Lowest level of a quantum-well structure with 350 meV barriers

In this cross-section the outer rectangles reach to infinity. The inner columns are 5, 5 and 8 nm wide, and the inner rows, from the top, 4, 8 and 8 nm high.

  1    2    3    4    5
 [6]  [7]   8   [9]  10
 11  [12] [13] [14]  15
 16   17  [18] [19]  20
 21   22  [23]  24   25

Brackets mark the well material, with V = 0 and effective mass m = 0.067. Elsewhere V = 350 meV and m = 0.1. Bound the lowest level E of −∇·c∇ + V in the plane, where c = (38.1/m) meV·nm², and its binding energy below the continuum of the quantum wells. Then bound the probabilities of some well-occupied rectangles.

Bounds, including those on the binding energy and probabilities, are rounded outwards (lower ones down, upper ones up). Gaps, binding energies and the probabilities' ranges come from the printed bounds.

In meV and nm, c = 568.7 in the well and 381.0 outside. Motion along any one column or row costs at least that line's one-dimensional lowest level ε.

line | well widths | ε ≥
column 1, 6, 11, 16, 21 | 4 nm | 110
column 2, 7, 12, 17, 22 | 12 nm | 24.5
column 3, 8, 13, 18, 23 | unbounded | 0
column 4, 9, 14, 19, 24 | 20 nm | 10.5
column 5, 10, 15, 20, 25 | no well | 350
row 1, 2, 3, 4, 5 | no well | 350
row 6, 7, 8, 9, 10 | unbounded and 8 nm | 0
row 11, 12, 13, 14, 15 | 18 nm | 12.5
row 16, 17, 18, 19, 20 | 13 nm | 21.6
row 21, 22, 23, 24, 25 | 5 nm | 84.8

The outermost lines put the continuum's edge between 84.8896 and 84.8897. With ε as the potential along the other axis, and the smaller c throughout, the adiabatic bound is E ≥ 16.1 by columns and 20.8 by rows. Hard walls around a 13×16 nm rectangle give E ≤ 568.7×425π²/43264 ≤ 55.2, already a bound state.

Hersch's method gives each shared border its own number p, and adds p∫ψ² over that border to the energy on one side and −p∫ψ² on the other, which changes nothing in total. Each rectangle then separates into intervals with these Robin coefficients at their ends (c∂ψ/∂n + pψ = 0), and E is at least the lowest rectangle's level. The table gives each interval's two coefficients and its ground state, with rounded constants and coordinates measured within the rectangle, and adds up the exact levels, each rounded down.

rectangle | x ends: ground state | y ends: ground state | level ≥
1 | (open, −66): exp(0.173x) | (−342, open): exp(−0.898y) | 350 − 11.5 − 307.0 = 31.5
2 | (66, 266): sin(0.325(5−x) + 0.44) | (−370, open): exp(−0.971y) | 350 + 40.2 − 359.4 = 30.8
3 | (−266, −280): cosh(0.755x − 1.6) | (−198, open): exp(−0.520y) | 350 − 217.2 − 102.9 = 29.9
4 | (280, 246): sin(0.292x + 0.38) | (−366, open): exp(−0.961y) | 350 + 32.5 − 351.6 = 30.9
5 | (−246, open): exp(−0.646x) | (−248, open): exp(−0.651y) | 350 − 158.9 − 161.5 = 29.6
6 | (open, −154): exp(0.271x) | (82, 342): sin(0.356(4−y) + 0.53) | −41.8 + 71.8 = 30.0
7 | (154, 154): cos(0.296x − 0.74) | (−136, 370): sinh(0.186(4−y) + 0.29) | 49.9 − 19.7 = 30.2
8 | (−154, −178): cosh(0.515x − 1.1) | (−288, 198): cosh(0.757(4−y) + 0.84) | 350 − 101.0 − 218.1 = 30.9
9 | (178, 354): sin(0.258(8−x) + 0.39) | (−116, 366): sinh(0.116(4−y) + 0.18) | 37.7 − 7.8 = 29.9
10 | (−354, open): exp(−0.929x) | (−46, 248): sin(0.177(4−y) + 0.26) | 350 − 329.0 + 11.8 = 32.8
11 | (open, −340): exp(0.892x) | (274, −82): sinh(0.207y + 0.30) | 350 − 303.5 − 16.3 = 30.2
12 | (340, −80): sin(0.0644x + 0.11) | (166, 136): cos(0.219y − 0.93) | 2.3 + 27.3 = 29.6
13 | (80, −18): cos(0.121x − 0.86) | (40, 288): sin(0.194(8−y) + 0.37) | 8.3 + 21.4 = 29.7
14 | (18, 352): sin(0.182(8−x) + 0.29) | (10, 116): cos(0.138y − 0.13) | 18.8 + 10.8 = 29.6
15 | (−352, open): exp(−0.924x) | (4, 46): cos(0.114y − 0.092) | 350 − 325.3 + 4.9 = 29.6
16 | (open, −216): exp(0.567x) | (0, −274): cosh(0.719y) | 350 − 122.5 − 197.1 = 30.4
17 | (216, −306): cosh(0.803x + 0.88) | (8, −166): cosh(0.436y + 0.048) | 350 − 245.9 − 72.6 = 31.5
18 | (306, −8): sin(0.223x + 0.39) | (142, −40): sin(0.0572y + 0.23) | 28.2 + 1.8 = 30.0
19 | (8, 354): sin(0.173(8−x) + 0.27) | (320, −10): sin(0.149y + 0.26) | 16.9 + 12.6 = 29.5
20 | (−354, open): exp(−0.929x) | (330, −4): sin(0.165y + 0.19) | 350 − 329.0 + 10.3 = 31.3
21 | (open, −348): exp(0.913x) | (open, 0): 1 | 350 − 317.9 = 32.1
22 | (348, −348): exp(0.913x) | (open, −8): exp(0.0210y) | 350 − 317.9 − 0.2 = 31.9
23 | (348, 140): sin(0.339x + 0.51) | (open, −142): exp(0.250y) | 65.2 − 35.5 = 29.7
24 | (−140, 114): cosh(0.368(8−x) + 1.1) | (open, −320): exp(0.840y) | 350 − 51.6 − 268.8 = 29.6
25 | (−114, open): exp(−0.299x) | (open, −330): exp(0.866y) | 350 − 34.2 − 285.9 = 29.9

Hence E ≥ 29.5, set by rectangle 19. Subdividing tightens this. Each row below uses the optimal p on its grid for the lower bound, and Rayleigh–Ritz with piecewise biquadratic functions for the upper one. Those end in exponential tails.

parts per inner side | per open side | numbers p | lower | upper | gap/binding | time
1 | 1 | 40 | 29.77 | 31.76 | 3.7% | 6 ms
2 | 2 | 180 | 30.31 | 30.85 | 1.0% | 20 ms
4 | 4 | 760 | 30.59 | 30.74 | 0.28% | 60 ms
8 | 8 | 3120 | 30.685 | 30.723 | 0.070% | 0.3 s
16 | 17 | 13284 | 30.7112 | 30.7207 | 0.018% | 2.5 s

It binds by 54.1689 to 54.1785 meV (the table divides by the first), where the adiabatic bound allows 64.1 and the certificate 55.4.

Add a potential ±v where the ground state has probability P. As a trial state it gives E(±v) ≤ E ± vP, so with E ≤ 30.7207, Hersch's lower bounds on E(+v) and E(−v) confine P.

place | v | E(+v) ≥ | E(−v) ≥ | proved range of P | best trial state
14 | 2 | 31.3215 | 30.0261 | 30.0% to 34.8% | 32.4%
19 | 2 | 31.1324 | 30.2170 | 20.5% to 25.2% | 22.9%
13 | 2 | 31.1027 | 30.2539 | 19.1% to 23.4% | 21.2%
18 | 5 | 31.3304 | 29.9803 | 12.1% to 14.9% | 13.5%
the barrier | 5 | 30.7701 | 30.5985 | 0.9% to 2.5% | 1.7%